An exciton in a trap: a lower bound from the local energy, built term by term

Particles 1 and 2 move with masses 1 and 1 and charges −1 and 1, around a fixed centre. The distances of 1 and 2 from the centre are a and b, and from each other u. Throughout, ∇² stands for Σ∇ᵢ²/mᵢ and ∇f·∇g for Σ∇ᵢf·∇ᵢg/mᵢ, summed over the moving particles. Harmonic traps of frequencies 0.4 and 0.1 pull 1 and 2 towards the centre. E is the ground-state energy. In units with ħ = 1, in which the Coulomb energy of unit charges at unit distance is 1,
  H = −∇²/2 + V, with V = −1/u + 2a²/25 + b²/200.
A large variational calculation gives E ≈ 0.302515 (computed). The task is to prove a lower bound without a basis set.

The configurations are |a − b| ≤ u ≤ a + b. The cosines of the triangle's angles at 1, 2 and the centre are c₁ = (a² + u² − b²)/(2au), c₂ = (b² + u² − a²)/(2bu) and c = (a² + b² − u²)/(2ab). The lowest state is unique and has no nodes, so it is a function of a, b and u. With Δ = ∇²,
  |∇a|² = 1, |∇b|² = 1, |∇u|² = 2, ∇a·∇b = 0, ∇a·∇u = c₁, ∇b·∇u = c₂, Δa = 2/a, Δb = 2/b, Δu = 4/u.

The local energy of φ = exp(−S) is
  W = Hφ/φ = V + ΔS/2 − |∇S|²/2.
For any state ψ of this form, integration by parts gives ⟨ψ|H − W|ψ⟩ = ∫|∇ψ − ψ∇φ/φ|²/2 ≥ 0, so E ≥ inf W (Barta's inequality). Here S must be finite inside the region. It may have cusps, but no kink across a surface, which would add a delta function to W. W is concave in the coefficients of S, so optimizing them is a convex problem with one constraint for each configuration, and only a few constraints are active. Adding a multiple of f to S changes W at the rate Δf/2 − ∇S·∇f. It can raise the best bound by at most its coefficient times the sum of these rates, weighted by the active constraints' Lagrange multipliers. Limits are for ε → 0⁺. Where W diverges, the constraint is that its leading coefficient is not negative, and the rates are those of that coefficient. The rates use the printed coefficients. Multipliers and optimized values are only computed. The multipliers add up to 1, apart from those where W diverges, and negligible ones are left out. “Proved” means that W ≥ the bound, with its denominators cleared, was verified rigorously for all configurations by Bernstein subdivision. Proved bounds are rounded down, and the gaps and their percentages come from the bounds and E as printed.

Start with S = αu + βa² + γb², for which
  W = (2α − 1)/u − α² + 3β + 3γ + 2(1 − 25β²)a²/25 − 2αβac₁ + (1 − 400γ²)b²/200 − 2αγbc₂.
With γ = 0.02, β = 0.14 and α = 0.5, E ≥ 0.08 is proved, which leaves a gap of 0.22 to the computed E.
At the optimum, the active constraints are:
  (1) a = 1.6, b = 2.5, u = 4.1 (in line on opposite sides of the centre): multiplier 1
  (2) a = ε, b = 2ε, u = ε (both at the centre, in line on the same side of the centre): εW → 2α − 1, multiplier 0.53

Each new term comes from a scan of simple ones, with constants sized from the variational wave function. Every candidate in turn is added, with all the coefficients roughly optimized, and one is picked by how much of the gap it closes, with a penalty for a long Δf. The other candidates shown are sampled afterwards, favouring those that gain, but leaving out any that beat it or nearly tie. Pairs of the candidates shown are tried too, though some may be skipped. A pair is kept only if it looks clearly better than those tried that include the term picked and have no tiny coefficient. The search also tries dropping a term that it added earlier, or changing any constant in it. These tries are reported only when they are adopted.

Round 1. About 200 candidates are tried for a term δf, including these:
  f = u²/(5 + u), Δf = 12/(5 + u) − 12u/(5 + u)² + 4u²/(5 + u)³.
  f = au, Δf = 4a/u + 2u/a + 2c₁. It makes εW → 2δ at a = ε, b = 2 + ε, u = 2, so δ ≥ 0.
  f = ln(30 + a² + u²), Δf = 2(270 + 5a² + 2b² + 3u²)/(30 + a² + u²)².
  f = ln(20 + b²), Δf = 6/(20 + b²) − 4b²/(20 + b²)².
  f = ln(5 + u), Δf = 4/(u(5 + u)) − 2/(5 + u)².
With all the coefficients optimized again:
  f | rates at (1), (2) | weighted sum | best δ | bound
  u²/(5 + u) | −0.67, 0 | −0.67 | −0.18 | 0.149
  au | −2.0, 0 | −2 | no gain (meaning under about 1% of what is left to gain)
  ln(30 + a² + u²) | −0.18, 0 | −0.18 | −0.42 | 0.140
  ln(20 + b²) | −0.018, 0 | −0.018 | −0.33 | 0.092
  ln(5 + u) | −0.13, 0.4 | 0.082 | 1.4 | 0.161
Keep ln(5 + u), so that S = αu + βa² + γb² + δ ln(5 + u).
With δ = 1.4, γ = 0.046, β = 0.15 and α = 0.238, E ≥ 0.156 is proved, which leaves a gap of 0.15.
At the optimum, the active constraints are:
  (1) a = 1.61, b = 0.4, u = 1.21 (in line on the same side of the centre): multiplier 0.88
  (2) a = 1.41, b = 10.6, u = 12.01 (in line on opposite sides of the centre): multiplier 0.12

Round 2. About 200 candidates are tried for a term ηf, including these:
  f = au. It makes εW → 2η at a = ε, b = 2 + ε, u = 2, so η ≥ 0.
  f = ln(5 + b), Δf = 2/(b(5 + b)) − 1/(5 + b)². It makes εW → η/5 at a = 2 + ε, b = ε, u = 2, so η ≥ 0.
  f = abu/(20 + a + b + u)³. It makes εW → η/3456 at a = 2 + ε, b = ε, u = 2, so η ≥ 0.
  f = b²/(1 + a + u), Δf = 6/(1 + a + u) − 2b²/(a(1 + a + u)²) − 4b²/(u(1 + a + u)²) − 4bc₂/(1 + a + u)² + 2b²(3 + 2c₁)/(1 + a + u)³. It makes εW → −4η/9 at a = ε, b = 2 + ε, u = 2, so η ≤ 0.
  f = bu/(10 + b + u)², Δf = 4b/(u(10 + b + u)²) + 2u/(b(10 + b + u)²) + 2c₂/(10 + b + u)² − 4b(4 + c₂)/(10 + b + u)³ − 4u(2 + c₂)/(10 + b + u)³ + 6bu(3 + 2c₂)/(10 + b + u)⁴. It makes εW → η/72 at a = 2 + ε, b = ε, u = 2, so η ≥ 0.
  f = (a − b)²/(1 + u)², Δf = 4(a − b)/(a(1 + u)²) − 4(a − b)/(b(1 + u)²) + 4/(1 + u)² − 8(a − b)²/(u(1 + u)³) + 8(a − b)(c₂ − c₁)/(1 + u)³ + 12(a − b)²/(1 + u)⁴. It makes εW → −4η/9 at a = 2 + ε, b = ε, u = 2, so η ≤ 0.
  f = ln(20 + b²).
With all the coefficients optimized again:
  f | rates at (1), (2) | weighted sum | best η | bound
  au | 1.1, −2.0 | 0.73 | no gain
  ln(5 + b) | 0.52, −0.079 | 0.45 | 0.76 | 0.203
  abu/(20 + a + b + u)³ | 0.00032, −0.00026 | 0.00025 | 230 | 0.176
  b²/(1 + a + u) | 0.94, −0.58 | 0.76 | no gain
  bu/(10 + b + u)² | 0.017, −0.010 | 0.014 | 2.6 | 0.170
  (a − b)²/(1 + u)² | −1.8, 0.046 | −1.6 | −0.074 | 0.182
  ln(20 + b²) | 0.16, −0.20 | 0.12 | 0.80 | 0.223
Keep ln(20 + b²), so that S = αu + βa² + γb² + δ ln(5 + u) + η ln(20 + b²).
With η = 0.8, δ = 3.6, γ = 0.05, β = 0.165 and α = −0.14, E ≥ 0.219 is proved, which leaves a gap of 0.084.
At the optimum, the active constraints are:
  (1) a = 0.3, b = 3.3, u = 3.6 (in line on opposite sides of the centre): multiplier 0.6
  (2) a = 2.68, b = 1.85, u = 0.83 (in line on the same side of the centre): multiplier 0.4
  (3) a = 2, b = 1/ε + 2, u = 1/ε (particle 2 far away, in line on the same side of the centre): ε²W → 1/200 − 2γ², multiplier 0.6

Round 3. About 200 candidates are tried for a term ζf, including these:
  f = 1/(2 + b + u), Δf = −2/(b(2 + b + u)²) − 4/(u(2 + b + u)²) + 2(3 + 2c₂)/(2 + b + u)³. It makes εW → −ζ/16 at a = 2 + ε, b = ε, u = 2, so ζ ≤ 0.
  f = ln(5 + b). It makes εW → ζ/5 at a = 2 + ε, b = ε, u = 2, so ζ ≥ 0.
  f = au. It makes εW → 2ζ at a = ε, b = 2 + ε, u = 2, so ζ ≥ 0.
  f = ab/(10 + a + b), Δf = 2a/(b(10 + a + b)) + 2b/(a(10 + a + b)) − 4a/(10 + a + b)² − 4b/(10 + a + b)² + 4ab/(10 + a + b)³. It makes εW → ζ/6 at a = 2 + ε, b = ε, u = 2, so ζ ≥ 0.
With all the coefficients optimized again:
  f | rates at (1), (2), (3) | weighted sum | best ζ | bound
  1/(2 + b + u) | 0.021, −0.063, 0 | −0.013 | −0.45 | 0.226
  ln(5 + b) | −0.065, 0.093, 0 | −0.0018 | no gain
  au | 11, 2.5, 0 | 7.6 | 0.022 | 0.266
  ab/(10 + a + b) | 0.67, −0.0072, 0 | 0.40 | 0.25 | 0.241
Keep au, so that S = αu + βa² + γb² + δ ln(5 + u) + η ln(20 + b²) + ζau.
With ζ = 0.022, η = 1.3, δ = 3.4, γ = 0.036, β = 0.163 and α = −0.166, E ≥ 0.264 is proved, which leaves a gap of 0.039.
At the optimum, the active constraints are:
  (1) a = 1.5, b = 2.83, u = 2.85 (75° apart as seen from the centre): multiplier 0.64
  (2) a = 2.22, b = 1.41, u = 0.81 (in line on the same side of the centre): multiplier 0.27
  (3) a = 2.1, b = 3.9, u = 6 (in line on opposite sides of the centre): multiplier 0.06
  (4) a = 0.4, b = 1, u = 0.6 (in line on the same side of the centre): multiplier 0.03
  (5) a = 0.4/ε, b = 1/ε, u = 1.4/ε (both far away, in line on opposite sides of the centre): ε²W → −0.32β² − 1.44βζ − 2γ² − 0.8γζ − 1.7ζ² + 0.0178, multiplier 0.94

Round 4. About 200 candidates are tried for a term κf, including these:
  f = b²/(5 + a + u), Δf = 6/(5 + a + u) − 2b²/(a(5 + a + u)²) − 4b²/(u(5 + a + u)²) − 4bc₂/(5 + a + u)² + 2b²(3 + 2c₁)/(5 + a + u)³.
  f = b²/(10 + a + u), Δf = 6/(10 + a + u) − 2b²/(a(10 + a + u)²) − 4b²/(u(10 + a + u)²) − 4bc₂/(10 + a + u)² + 2b²(3 + 2c₁)/(10 + a + u)³.
  f = b²/(2 + a + b + u), Δf = 6/(2 + a + b + u) − 2b²/(a(2 + a + b + u)²) − 4b²/(u(2 + a + b + u)²) − 2b(3 + 2c₂)/(2 + a + b + u)² + 4b²(2 + c₁ + c₂)/(2 + a + b + u)³.
  f = a²/(2 + b + u), Δf = 6/(2 + b + u) − 2a²/(b(2 + b + u)²) − 4a²/(u(2 + b + u)²) − 4ac₁/(2 + b + u)² + 2a²(3 + 2c₂)/(2 + b + u)³. It makes εW → −κ/4 at a = 2 + ε, b = ε, u = 2, so κ ≤ 0.
  f = b²/(20 + a + b + u), Δf = 6/(20 + a + b + u) − 2b²/(a(20 + a + b + u)²) − 4b²/(u(20 + a + b + u)²) − 2b(3 + 2c₂)/(20 + a + b + u)² + 4b²(2 + c₁ + c₂)/(20 + a + b + u)³.
With all the coefficients optimized again:
  f | rates at (1), (2), (3), (4), (5) | weighted sum | best κ | bound
  b²/(5 + a + u) | −0.10, 0.50, −0.060, 0.090, 0 | 0.070 | 0.074 | 0.269
  b²/(10 + a + u) | −0.074, 0.29, −0.081, 0.097, 0 | 0.029 | 0.22 | 0.271
  b²/(2 + a + b + u) | −0.10, 0.53, −0.052, −0.11, 0 | 0.073 | 0.048 | 0.267
  a²/(2 + b + u) | 0.18, −1.3, −0.059, 0.95, 0 | −0.21 | −0.047 | 0.269
  b²/(20 + a + b + u) | −0.044, 0.14, −0.066, 0.058, 0 | 0.0074 | 1.0 | 0.272
Keep b²/(20 + a + b + u), so that S = αu + βa² + γb² + δ ln(5 + u) + η ln(20 + b²) + ζau + κb²/(20 + a + b + u).
With κ = 1, ζ = 0.022, η = 0.5, δ = 3.3, γ = 0.03, β = 0.1645 and α = −0.138, E ≥ 0.271 is proved, which leaves a gap of 0.032.
At the optimum, the active constraints are:
  (1) a = 0.87, b = 2.7, u = 1.83 (in line on the same side of the centre): multiplier 0.443
  (2) a = 2.38, b = 1.4, u = 0.98 (in line on the same side of the centre): multiplier 0.35
  (3) a = 2.16, b = 3.93, u = 6.09 (in line on opposite sides of the centre): multiplier 0.2
  (4) a = 1.4, b = 3, u = 2.8 (68° apart as seen from the centre): multiplier 0.007

Round 5. The term ln(20 + b²) now adds little, as the others alone can reach 0.271.
Drop it, so that S = αu + βa² + γb² + δ ln(5 + u) + ζau + κb²/(20 + a + b + u).
With κ = 1.7, ζ = 0.023, δ = 3, γ = 0.021, β = 0.1644 and α = −0.09, E ≥ 0.27 is proved, which leaves a gap of 0.033.
At the optimum, the active constraints are:
  (1) a = 2.23, b = 1.22, u = 1.01 (in line on the same side of the centre): multiplier 0.37
  (2) a = 1, b = 3.9, u = 2.9 (in line on the same side of the centre): multiplier 0.25
  (3) a = 2.34, b = 3.24, u = 5.58 (in line on opposite sides of the centre): multiplier 0.19
  (4) a = 0.73, b = 2.06, u = 1.33 (in line on the same side of the centre): multiplier 0.19

Round 6. About 190 candidates are tried for a term ηf, including these:
  f = abu/(20 + a + b + u)³. It makes εW → η/3456 at a = 2 + ε, b = ε, u = 2, so η ≥ 0.
  f = ln(5 + (u − a)²), Δf = −4(u − a)/(a(5 + (u − a)²)) + 8(u − a)/(u(5 + (u − a)²)) + 2(3 − 2c₁)/(5 + (u − a)²) + 4(2c₁ − 3)(u − a)²/(5 + (u − a)²)².
  f = u/(10 + a + b), Δf = 4/(u(10 + a + b)) − 2(c₁ + c₂)/(10 + a + b)² − 2u/(a(10 + a + b)²) − 2u/(b(10 + a + b)²) + 4u/(10 + a + b)³. It makes εW → −η/72 at a = 2 + ε, b = ε, u = 2, so η ≤ 0.
  f = b(u − a)/(1 + a + u).
  f = a²/(2 + b + u). It makes εW → −η/4 at a = 2 + ε, b = ε, u = 2, so η ≤ 0.
  f = 1/(10 + a + u), Δf = −2/(a(10 + a + u)²) − 4/(u(10 + a + u)²) + 2(3 + 2c₁)/(10 + a + u)³.
With all the coefficients optimized again:
  f | rates at (1), (2), (3), (4) | weighted sum | best η | bound
  abu/(20 + a + b + u)³ | 0.000051, 0.00018, −0.00064, 0.00018 | −0.000024 | no gain
  ln(5 + (u − a)²) | −0.40, −0.36, −0.34, 0.61 | −0.19 | −0.024 | 0.273
  u/(10 + a + b) | 0.039, −0.0097, −0.074, 0.040 | 0.0055 | no gain
  b(u − a)/(1 + a + u) | −0.42, −1.3, −0.036, −0.84 | −0.65 | −0.031 | 0.281
  a²/(2 + b + u) | −1.2, 0.36, −0.13, 0.65 | −0.26 | −0.060 | 0.279
  1/(10 + a + u) | 0.0035, −0.0038, 0.0075, −0.014 | −0.00089 | no gain
Keep b(u − a)/(1 + a + u), so that S = αu + βa² + γb² + δ ln(5 + u) + ζau + κb²/(20 + a + b + u) + ηb(u − a)/(1 + a + u).
With η = −0.03, κ = 2, ζ = 0.02, δ = 3.1, γ = 0.015, β = 0.168 and α = −0.1, E ≥ 0.28 is proved, which leaves a gap of 0.023.
At the optimum, the active constraints are:
  (1) a = 1.42, b = 1.84, u = 1.58 (56° apart as seen from the centre): multiplier 0.47
  (2) a = 2.02, b = 2.47, u = 4.49 (in line on opposite sides of the centre): multiplier 0.25
  (3) a = 2.84, b = 2.13, u = 0.71 (in line on the same side of the centre): multiplier 0.13
  (4) a = 1.3, b = 5.2, u = 3.9 (in line on the same side of the centre): multiplier 0.11
  (5) a = 1, b = 1.8, u = 0.8 (in line on the same side of the centre): multiplier 0.04

Round 7. About 190 candidates are tried for a term νf, including these:
  f = au/(1 + a + u), Δf = 4a/(u(1 + a + u)) + 2u/(a(1 + a + u)) + 2c₁/(1 + a + u) − 2a(4 + c₁)/(1 + a + u)² − 2u(2 + c₁)/(1 + a + u)² + 2au(3 + 2c₁)/(1 + a + u)³.
  f = (u − a)³/(2 + b)², Δf = −6(u − a)²/(a(2 + b)²) + 12(u − a)²/(u(2 + b)²) + 6(3 − 2c₁)(u − a)/(2 + b)² − 4(u − a)³/(b(2 + b)³) − 12c₂(u − a)²/(2 + b)³ + 6(u − a)³/(2 + b)⁴.
  f = a²/(10 + b + u)², Δf = 6/(10 + b + u)² − 4a²/(b(10 + b + u)³) − 8a²/(u(10 + b + u)³) − 8ac₁/(10 + b + u)³ + 6a²(3 + 2c₂)/(10 + b + u)⁴. It makes εW → −ν/216 at a = 2 + ε, b = ε, u = 2, so ν ≤ 0.
  f = ab/(5 + a + b), Δf = 2a/(b(5 + a + b)) + 2b/(a(5 + a + b)) − 4a/(5 + a + b)² − 4b/(5 + a + b)² + 4ab/(5 + a + b)³. It makes εW → 2ν/7 at a = 2 + ε, b = ε, u = 2, so ν ≥ 0.
  f = b²/(2 + a + b + u).
With all the coefficients optimized again:
  f | rates at (1), (2), (3), (4), (5) | weighted sum | best ν | bound
  au/(1 + a + u) | −0.078, −0.38, 0.48, 0.051, 0.17 | −0.057 | −0.042 | 0.2829
  (u − a)³/(2 + b)² | 0.080, −0.48, 2.0, 0.48, −0.21 | 0.22 | 0.0093 | 0.2822
  a²/(10 + b + u)² | 0.0071, −0.0023, −0.050, 0.0075, 0.021 | −0.0021 | −2.8 | 0.2851
  ab/(5 + a + b) | −0.027, −0.18, −0.081, 0.10, 0.15 | −0.051 | no gain
  b²/(2 + a + b + u) | 0.037, 0.041, 0.41, −0.57, −0.38 | 0.0030 | no gain
Keep a²/(10 + b + u)², so that S = αu + βa² + γb² + δ ln(5 + u) + ζau + κb²/(20 + a + b + u) + ηb(u − a)/(1 + a + u) + νa²/(10 + b + u)².
With ν = −3, η = −0.03, κ = 1.9, ζ = 0.01, δ = 3, γ = 0.0198, β = 0.1885 and α = −0.075, E ≥ 0.2845 is proved, which leaves a gap of 0.018.

In all, S = −0.075u + 0.1885a² + 0.0198b² + 3 ln(5 + u) + 0.01au + 1.9b²/(20 + a + b + u) − 0.03b(u − a)/(1 + a + u) − 3a²/(10 + b + u)²
gives E ≥ 0.2845. The gap is 8.1% of the first one. Optimized, all the terms give 0.2851, and leaving out one that was added earlier would give:
  without ln(5 + u): 0.09
  without au: 0.194
  without b²/(20 + a + b + u): 0.190
  without b(u − a)/(1 + a + u): 0.279